Bosons in a Landau level at ν = 2 with V₀, V₂, V₄ and V₆ repulsion: bounds in the thermodynamic limit

Bosons are restricted to a Landau level of the infinite plane, at filling ν = 2. Pairs of relative angular momentum m have the energies V₀ = 1, V₂ = 0.75, V₄ = 0.5 and V₆ = 0.25, and the others none. The magnetic length is 1. Bound e, the least energy per particle of a translation-invariant state.

Bounds are rounded outwards (lower ones down, upper ones up). Gaps come from the printed numbers.

Uncorrelated bosons have e₀ = 2ν Σ V_m = 10. A condensate with one vortex per cell has e = ν Σ_G u(G) over the reciprocal lattice, with u = Σ V_m L_m(G²) exp(−G²/2) = (5/2 − 5 G² + (15/4) G⁴ − (7/6) G⁶ + (17/96) G⁸ − (1/80) G¹⁰ + (1/2880) G¹²) exp(−G²/2). Averaged over translations, these bound e from above. Each u is taken at the unrounded G, and r collects the further shells and the rounding.
Triangular, G ≈ 0, 2.69, 4.67, 5.39: 2·[2.5 + 6·0.215 + 6·0.0984 + 6·0.0251 + r] ≤ 9.07, with r ≈ −0.0008.
Square, G ≈ 0, 2.51, 3.54, 5.01: 2·[2.5 + 4·0.202 + 4·0.155 + 4·0.0577 + r] ≤ 8.54, with r ≈ 0.11.
Rectangular of aspect 4.75 (the best of 32 further shapes), G ≈ 0, 1.15, 2.30, 3.45: 2·[2.5 + 2·0.124 + 2·0.198 + 2·0.162 + r] ≤ 7.64, with r ≈ 0.35.

The pair projector on m has the Fourier transform 4π L_m(q²) exp(−q²/2), with Laguerre's L_m. A positive-definite interaction costs at least its Hartree energy less its self-energy, which for that projector is ν − (−1)^m per particle. Pairs with odd m don't occur, so their energies can be changed freely, and the others can be lowered. So use any pair energies w_m with w_m ≤ V_m for even m and P(x) = Σ w_m L_m(x) ≥ 0 for x = q² ≥ 0. Then e ≥ Σ_even w_m + 3 Σ_odd w_m.
With w₀, …, w₃ = 1, 0.38, 0.45, 0, Σ w_m L_m(x) = 1.83 − 1.28 x + 0.45 x²/2!. An exact root count shows P ≥ 0, with a local minimum of 0.0096 at q ≈ 1.69. So e ≥ 1·1.45 + 3·0.38 ≥ 2.59.
With w₀, …, w₉ = 1, 0.558, 0.593, 0.345, 0.346, 0.246, 0.25, 0.103, 0, −0.012, Σ w_m L_m(x) = 3.429 − 7.506 x + 11.645 x²/2! − 11.786 x³/3! + 7.419 x⁴/4! − 2.397 x⁵/5! − 0.037 x⁶/6! + 0.329 x⁷/7! − 0.108 x⁸/8! + 0.012 x⁹/9!. An exact root count shows P ≥ 0, with local minima of 0.0014 at q ≈ 1.11, 0.0036 at q ≈ 2.20, 0.15 at q ≈ 3.58 and 555 at q ≈ 5.53. So e ≥ 1·2.189 + 3·1.24 ≥ 5.90.

The table gives the best such bound, with w_m to six places, as more m are used, so its rows are separate certificates that can beat the more coarsely rounded working above. It also describes the dual optimum (uncertified): the rings where P = 0, which carry all its structure factor, and its pairs per particle in each channel, which would be 4 without correlations.
m ≤ | e ≥ | gap | first rings, q | pairs, m = 0, 2, … | time
1 | 1.00 | 281% | – | 1.00 | 70 ms
3 | 2.60 | 214% | 1.69 | 2.61, 0 | 0.3 s
5 | 4.06 | 152% | 1.32, 2.83 | 4.07, 0, 0 | 0.3 s
7 | 5.45 | 93% | 1.14, 2.28, 3.79 | 5.45, 0, 0, 0.03 | 0.3 s
9 | 5.92 | 73% | 1.11, 2.20, 3.58 | 5.69, 0, 0, 0.91 | 0.3 s
13 | 5.94 | 72% | 1.11, 2.19, 3.56 | 5.72, 0, 0, 0.91 | 0.4 s
21 | 5.95 | 72% | 1.11, 2.19, 3.55 | 5.73, 0, 0, 0.90 | 0.9 s
33 | 5.95 | 72% | 1.11, 2.19, 3.54 | 5.74, 0, 0, 0.87 | 2 s
So 5.95 ≤ e ≤ 7.64, with the lower bound from the row m ≤ 21, whose own certificate isn't printed. Gaps are shares of e₀ − 7.64 = 2.36, and include the trial state's error.

Other fillings, with m ≤ 21:
ν | e ≥ | e ≤ | best state tried
2/3 | 1.40 | 2.55 | rectangular of aspect 4.75
3/2 | 4.22 | 5.73 | rectangular of aspect 4.75
3 | 9.40 | 11.46 | rectangular of aspect 4.75
6 | 19.75 | 22.92 | rectangular of aspect 4.75
20 | 68.13 | 76.39 | rectangular of aspect 4.75